Building a superpotential for a charge with two screening lengths, one function at a time

In the continuum in three dimensions, H = −½∇² + V(r) in atomic units, with V(r) = −(30e^(−r) + 10e^(−4r))/r. Bound the lowest level E with ℓ = 0 and with ℓ = 1 by factorizing H. Errors are relative to the binding energy.

Bounds are rounded outwards (lower ones down, upper ones up). Errors come from the printed numbers, unless stated otherwise.

For ℓ = 0 and any φ(r), let A = d/dr − 1/r + φ. On reduced radial functions H = ½A†A + L, where L = V + ½(φ′ + 2φ/r − φ²), so E ≥ inf L (Barta), as A†A ≥ 0. If the solution of Au = 0 has a finite norm and energy, it gives the upper bound ⟨L⟩. Maximizing inf L is a convex problem. Of 27 candidate terms, each step adds the one that does best and can be rounded and proved in interval arithmetic, with near ties going to the shorter formula. A few of the others, picked by rank, are compared with it, using unrounded and uncertified optima. The tables give each step's bounds, L at a few radii, and the time to round and prove the lower bound. Errors are measured from the middle of the node count's interval.

1. Alone, a constant leaves an error of 9.1%. Using 1/(0.1 + r) instead would make it 2.4 times as large, and using e^(−10r) instead would make it 3.0 times as large. With φ = 40, L = 40/r − 800 − 30e^(−r)/r − 10e^(−4r)/r ≥ −800, tightest at r = ∞. Here u = r exp(−40r).
2. Adding 1/(0.1 + r) removes 92% of the error. That gain would be 98% as large with e^(−10r), 55% with 1/r and under 1% with r e^(−400r²). With φ = 38.4 + 0.2/(0.1 + r), L = 38.4/r − 737.28 + 0.2/(r(0.1 + r)) − 7.68/(0.1 + r) − 0.12/(0.1 + r)² − 30e^(−r)/r − 10e^(−4r)/r ≥ −738.8, tightest at r ≈ 0.025. Here u = r (0.1 + r)^(−0.2) exp(−38.4r).
3. Adding r e^(−10r) removes 96% of the error. That gain would be 99% as large with e^(−20r), 92% with r/√(0.0025 + r²) and under 1% with 1/r. With φ = 38.3 + 0.1701/(0.1 + r) + 14.4r e^(−10r), L = 38.3/r − 733.445 + 0.1701/(r(0.1 + r)) − 6.51483/(0.1 + r) − 0.099517005/(0.1 + r)² − 30e^(−r)/r − 10e^(−4r)/r + 21.6e^(−10r) − 623.52r e^(−10r) − 2.44944r e^(−10r)/(0.1 + r) − 103.68r²e^(−20r) ≥ −733.6, tightest at r ≈ 0.037.
4. Adding r e^(−400r²) removes 61% of the error. That gain would be 81% as large with r/(0.0025 + r²). With φ = 38.3 + 0.1703/(0.1 + r) + 15.5r e^(−10r) − 1.05r e^(−400r²), φ′ = −17.03/(1 + 10r)² + 31(0.5 − 5r)e^(−10r) + (840r² − 1.05)e^(−400r²) and L ≥ −733.459, tightest at r ≈ 0.016 and 0.055.

A validated node count gives −733.369182 < E < −733.369181.
step | lower | error | upper | error | L(0.004) | L(0.017) | L(0.033) | L(0.059) | L(0.1) | time
1 | −800 | 9.1% | −733.3650 | 0.00057% | −730 | −732 | −733 | −735 | −738 | 10 ms
2 | −738.8 | 0.74% | −733.354 | 0.0021% | −671.8 | −736.8 | −737.7 | −731.4 | −723.2 | 70 ms
3 | −733.6 | 0.031% | −733.36864 | 0.000074% | −733.51 | −733.50 | −733.59 | −733.31 | −731.07 | 0.2 s
4 | −733.459 | 0.012% | −733.36898 | 0.000027% | −733.109 | −733.453 | −733.425 | −733.454 | −732.18 | 0.2 s

Refitting without one term multiplies the final unrounded error by 36 (a constant), 760 (1/(0.1 + r)), 26 (r e^(−10r)) and 2.5 (r e^(−400r²)).

For ℓ = 1, L = V + ½(φ′ + 4φ/r − φ²).

1. Alone, 1/(0.5 + r) leaves an error of 11%. Using e^(−2r) instead would make it 1.2 times as large, and using 1/√r instead would make it 3.9 times as large. With φ = 12/(0.5 + r), L = 24/(r(0.5 + r)) − 78/(0.5 + r)² − 30e^(−r)/r − 10e^(−4r)/r ≥ −156, tightest at r ≈ 0.10. Here u = r² (0.5 + r)⁻¹².
2. Adding r/(0.25 + r²) removes 97% of the error. That gain would be 99.7% as large with r e^(−4r²). With φ = 10.2/(0.5 + r) + 6.9r/(0.25 + r²), L = 20.4/(r(0.5 + r)) + 17.25/(0.25 + r²) − 57.12/(0.5 + r)² − 70.38r/((0.5 + r)(0.25 + r²)) − 30e^(−r)/r − 30.705r²/(0.25 + r²)² − 10e^(−4r)/r ≥ −140.67, tightest at r ≈ 0.075 and 0.22. Here u = r² (0.5 + r)^(−10.2) (0.25 + r²)^(−3.45).
3. Adding r/(0.01 + r²) removes 76% of the error. That gain would be 98% as large with a constant. With φ = 10.02/(0.5 + r) + 6.86r/(0.25 + r²) + 0.0573r/(0.01 + r²), φ′ = −40.08/(1 + 2r)² − 27.44(1 + 2r)(2r − 1)/(1 + 4r²)² − 5.73(1 + 10r)(10r − 1)/(1 + 100r²)² and L ≥ −140.31, tightest at r ≈ 0.084 and 0.18.

A validated node count gives −140.19628 < E < −140.19627.
step | lower | error | upper | error | L(0.03) | L(0.071) | L(0.12) | L(0.19) | L(0.3) | time
1 | −156 | 11% | −138.5 | 1.2% | −34 | −147 | −154 | −136 | −106 | 20 ms
2 | −140.67 | 0.34% | −140.1933 | 0.0021% | −133.98 | −140.65 | −140.30 | −140.54 | −139.17 | 0.1 s
3 | −140.31 | 0.081% | −140.1929 | 0.0024% | −140.26 | −140.30 | −140.27 | −140.30 | −138.21 | 0.2 s

At step 3 the dual optimum (uncertified), the lowest-energy distribution that these terms can't rule out, puts probabilities 0.04, 0.49 and 0.47 at r ≈ 0.0304, 0.0836 and 0.182. Its ⟨r⟩ ≈ 0.128 and ⟨V⟩ ≈ −331 compare with the true 0.128 and −331.

These factorizations alone put the excitation energy between 593.05 and 593.27.